The order of the levels of a Cornell potential with a softened coupling for charmonium

In the continuum in three dimensions, H = −0.625∇² + V(r), in GeV and GeV⁻¹, for two quarks of mass 1.6, with V(r) = −0.6(1 − e^(−r))/r + 0.16r. A level's label starts with its number of radial nodes plus one. In what order do the lowest levels come, and how short a proof does each step have?

Bounds are rounded outwards (lower ones down, upper ones up), and each staircase's heights away from the curve that it bounds, sometimes with an extra margin. Gaps between levels come from the printed numbers.

At a fixed energy ε, the reduced radial function obeys w″ = Qw, with Q = ℓ(ℓ + 1)/r² + 1.6(V − ε). By Sturm's theorem its zeros count the sector's levels below ε, and raising Q can only remove zeros. So a staircase above Q can prove that one level is below ε, and a staircase below Q that the next is above. The table lists consecutive levels from a validated integration, with the running number of states, not counting spin. It then gives the uncertified kinetic energy, the gap to the next level, between the middles of their intervals and relative to the lower one's kinetic energy, a separating ε, and the fewest steps found for the two staircases, with at most 60 each and round radii.

level | E between | states | ⟨T⟩ | gap | ε | steps
1s | 0.3332 and 0.3333 | 1 | 0.254 | 129% | 0.5 | 5 + 2
1p | 0.6611 and 0.6612 | 4 | 0.335 | 58% | 0.76 | 9 + 9
2s | 0.8555 and 0.8556 | 5 | 0.387 | 18% | 0.9 | 19 + 19
1d | 0.9236 and 0.9237 | 10 | 0.403 | 40% | 1 | 10 + 9
2p | 1.0861 and 1.0862 | 13 | 0.451 | 14% | 1.12 | 33 + 12
1f | 1.1505 and 1.1506 | 20 | 0.464 | 22% | 1.2 | 13 + 18
3s | 1.2512 and 1.2513 | 21 | 0.500 | 8.9% | 1.28 | 36 + 53
2d | 1.2959 and 1.2960 | 26 | 0.510 | 12% | 1.33 | 31 + 14
1g | 1.3546 and 1.3547 | 35 | 0.522 | – | – | –

Three of these pairs of staircases are written out below. On a step of height ±k², let a be k times its length. Then y = w′/w becomes k(y + k tanh a)/(k + y tanh a) for +k², and k(y − k tan a)/(k + y tan a) for −k². w starts at zero, and the last step adds a zero if it's entered with y < −k. A wall is an infinitely high step, which starts w at zero or ends the count. Each row gives the radius where a step ends, its height (proved in interval arithmetic), a, the new y and the zeros so far. The proof itself uses unrounded a and y.

For 1p < 0.76, Q = 2/r² − 0.96/r − 1.216 + 0.256r + 0.96e^(−r)/r, and a staircase above Q must give at least one zero:
r | height | a | y | zeros
0.59 | wall | – | ∞ | 0
1.1 | 3.956 | 1.014 | 2.591 | 0
1.65 | 0.137 | 0.2036 | 1.108 | 0
3 | −0.529 | 0.9819 | 0.005830 | 0
3.7 | −0.375 | 0.4287 | −0.2728 | 0
4.5 | −0.176 | 0.3356 | −0.5422 | 0
5.6 | 0.111 | 0.3665 | −0.9914 | 0
8.4 | 0.849 | 2.580 | 1.265 | 1
∞ | wall | – | – | 1

For 2s > 0.76, Q = 0.064(−15/r − 19 + 4r + 15e^(−r)/r), and a staircase below Q must give at most one zero:
r | height | a | y | zeros
0.68 | −2.18 | 1.004 | 0.9397 | 0
1.2 | −1.74 | 0.6859 | −0.08843 | 0
2.95 | −1.47 | 2.122 | 1.685 | 1
3.7 | −0.77 | 0.6581 | 0.4051 | 1
4.4 | −0.53 | 0.5096 | −0.001326 | 1
5.1 | −0.31 | 0.3897 | −0.2302 | 1
6 | −0.1 | 0.2846 | −0.4101 | 1
8.6 | 0.16 | 1.040 | −0.4889 | 1
∞ | 0.87 | – | k ≈ 0.9327 | 1

For 1d < 1, Q = 0.016(4r − 25)(4r² − 15)/r² + 0.96e^(−r)/r, and a staircase above Q must give at least one zero:
r | height | a | y | zeros
1.05 | wall | – | ∞ | 0
1.7 | 3.517 | 1.219 | 2.234 | 0
2.2 | 0.45 | 0.3354 | 1.180 | 0
2.7 | −0.185 | 0.2151 | 0.6791 | 0
4.2 | −0.409 | 0.9593 | −0.09265 | 0
4.9 | −0.29 | 0.3770 | −0.3282 | 0
5.7 | −0.123 | 0.2806 | −0.5878 | 0
6.8 | 0.13 | 0.3966 | −1.172 | 0
9.8 | 0.874 | 2.805 | 0.9977 | 1
∞ | wall | – | – | 1

For 2p > 1, Q = 2/r² − 0.96/r − 1.6 + 0.256r + 0.96e^(−r)/r, and a staircase below Q must give at most one zero:
r | height | a | y | zeros
0.75 | 1.47 | 0.9093 | 1.682 | 0
1.25 | −0.55 | 0.3708 | 0.7406 | 0
4.2 | −1.02 | 2.979 | 1.029 | 1
4.9 | −0.64 | 0.5600 | 0.2922 | 1
5.5 | −0.46 | 0.4069 | −0.0001045 | 1
6.2 | −0.3 | 0.3834 | −0.2211 | 1
7 | −0.12 | 0.2771 | −0.3905 | 1
8.1 | 0.09 | 0.3300 | −0.5037 | 1
∞ | 0.38 | – | k ≈ 0.6164 | 1

For 1f < 1.2, Q = 12/r² − 0.96/r − 1.92 + 0.256r + 0.96e^(−r)/r, and a staircase above Q must give at least one zero:
r | height | a | y | zeros
1.5 | wall | – | ∞ | 0
2.2 | 3.301 | 1.272 | 2.127 | 0
2.7 | 0.735 | 0.4287 | 1.235 | 0
3.2 | 0.086 | 0.1466 | 0.7921 | 0
3.7 | −0.216 | 0.2324 | 0.4860 | 0
5 | −0.349 | 0.7680 | −0.04709 | 0
5.5 | −0.289 | 0.2688 | −0.2000 | 0
6 | −0.21 | 0.2291 | −0.3416 | 0
6.5 | −0.119 | 0.1725 | −0.4855 | 0
7.2 | 0.022 | 0.1038 | −0.7109 | 0
8.2 | 0.241 | 0.4909 | −1.429 | 0
11 | 0.908 | 2.668 | 0.9999 | 1
∞ | wall | – | – | 1

For 3s > 1.2, Q = 0.064(−15/r − 30 + 4r + 15e^(−r)/r), and a staircase below Q must give at most two zeros:
r | height | a | y | zeros
0.5 | −2.89 | 0.8500 | 1.493 | 0
0.85 | −2.55 | 0.5589 | 0.3121 | 0
1.25 | −2.35 | 0.6132 | −0.6705 | 0
2.4 | −2.15 | 1.686 | 2.422 | 1
2.85 | −1.67 | 0.5815 | 0.7046 | 1
3.2 | −1.51 | 0.4301 | 0.1116 | 1
3.6 | −1.39 | 0.4716 | −0.4671 | 1
5.1 | −1.26 | 1.684 | 2.019 | 2
5.6 | −0.81 | 0.4500 | 0.7605 | 2
6 | −0.66 | 0.3250 | 0.3701 | 2
6.3 | −0.55 | 0.2225 | 0.1818 | 2
6.7 | −0.46 | 0.2713 | −0.006413 | 2
7 | −0.35 | 0.1775 | −0.1127 | 2
7.4 | −0.27 | 0.2078 | −0.2330 | 2
7.8 | −0.16 | 0.1600 | −0.3284 | 2
8.4 | −0.05 | 0.1342 | −0.4473 | 2
9.3 | 0.11 | 0.2985 | −0.5765 | 2
∞ | 0.35 | – | k ≈ 0.5916 | 2